A waveguide of width 3 with one bulge

x | 0 | 2 | 6 | 7 | 11 | 17 | 23
ceiling | 3 | 2 | 1 | 2 | 1 | 4 | 3
floor | 0 | 0 | 0 | 0 | 0 | 0 | 0

Two hard walls run straight between these heights, and level beyond them. Bound the eigenvalues λₙ of −∇² below the continuum.

Bounds are rounded outwards (lower ones down, upper ones up), and all levels with the potential V are rounded down. Gaps and percentages come from the printed numbers.

The continuum's edge is π²/9 = 1.096623. A cross-section of width w costs at least V = π²/w², so the lowest level of −f″ + Vf is a lower bound. Trial states f(x) times the local transverse ground state instead see W = V + (π²(a² + ab + b²)/3 + (a − b)²/4)/w², where a and b are the floor's and ceiling's slopes. So every level of −f″ + Wf is an upper bound (Born–Huang).

x | w | a, b | Ww²
0 to 2 | 3 to 2 | 0, −1/2 | 13π²/12 + 1/16 = 10.75
2 to 6 | 2 to 1 | 0, −1/4 | 49π²/48 + 1/64 = 10.09
6 to 7 | 1 to 2 | 0, 1 | 4π²/3 + 1/4 = 13.41
7 to 11 | 2 to 1 | 0, −1/4 | 49π²/48 + 1/64 = 10.09
11 to 17 | 1 to 4 | 0, 1/2 | 13π²/12 + 1/16 = 10.75
17 to 23 | 4 to 3 | 0, −1/6 | 109π²/108 + 1/144 = 9.968

At the energy edge − κ², the solution that decays on the left starts with f′/f = κ. By Sturm, a level lies lower exactly if f has a node or ends with f′/f < −κ. In unit steps, integrate with each step's least V at κ = 0.55, and with its largest W at κ = 0.41. The integration carries unrounded values.

to x | w there | least V | f′/f | largest W | f′/f
1 | 5/2 | 1.097 | 0.550 | 1.721 | 0.786
2 | 2 | 1.579 | 0.818 | 2.689 | 1.280
3 | 7/4 | 2.467 | 1.250 | 3.295 | 1.525
4 | 3/2 | 3.223 | 1.543 | 4.485 | 1.877
5 | 5/4 | 4.386 | 1.887 | 6.458 | 2.347
6 | 1 | 6.317 | 2.345 | 10.091 | 3.025
7 | 2 | 2.467 | 1.351 | 13.409 | 3.532
8 | 7/4 | 2.467 | 1.298 | 3.295 | 1.595
9 | 3/2 | 3.223 | 1.546 | 4.485 | 1.879
10 | 5/4 | 4.386 | 1.887 | 6.458 | 2.347
11 | 1 | 6.317 | 2.345 | 10.091 | 3.025
12 | 3/2 | 4.386 | 1.904 | 10.755 | 3.134
13 | 2 | 2.467 | 1.331 | 4.780 | 1.980
14 | 5/2 | 1.579 | 0.949 | 2.689 | 1.364
15 | 3 | 1.097 | 0.657 | 1.721 | 0.956
16 | 7/2 | 0.806 | 0.404 | 1.195 | 0.639
17 | 4 | 0.617 | 0.151 | 0.878 | 0.356
18 | 23/6 | 0.617 | −0.033 | 0.678 | 0.060
19 | 11/3 | 0.672 | −0.166 | 0.741 | −0.132
20 | 7/2 | 0.734 | −0.274 | 0.814 | −0.291
21 | 10/3 | 0.806 | −0.360 | 0.897 | −0.457
22 | 19/6 | 0.888 | −0.413 | 0.994 | −0.712
23 | 3 | 0.984 | −0.384 | 1.108 | −1.659

The first ends above −0.55 with no node, so no level is below 0.7941. The second ends below −0.41, so λ₁ ≤ 0.9286. These and finer steps give these levels, where with V only the first is a bound:

step | levels with V | with W
1 | 0.7959, 1.0746 | 0.9193
1/4 | 0.8300, 1.096326 | 0.8761
1/32 | 0.8410 | 0.8647

Cutting off a lead 1.5 widths down with a Robin wall of coefficient κ leaves a tail that costs at least its threshold minus κ². So λₙ is at least the smaller of that and the cut region's n-th level, which finite elements bound by Lehmann–Goerisch. The same functions, with tails that decay at the rate κ, give upper bounds. Binding is the edge minus the upper bound.

n | κ | lower | upper | binding/edge | gap/binding
1 | 0.4882 | 0.858213 | 0.858215 | 21.7% | 0.00084%

Neumann cuts at x = 0 and 23 leave level 2 at or above 1.129, so exactly one level lies below the edge. Of the binding energy of λ₁, in steps of 1/32, V gives 107%, and W gives 97%.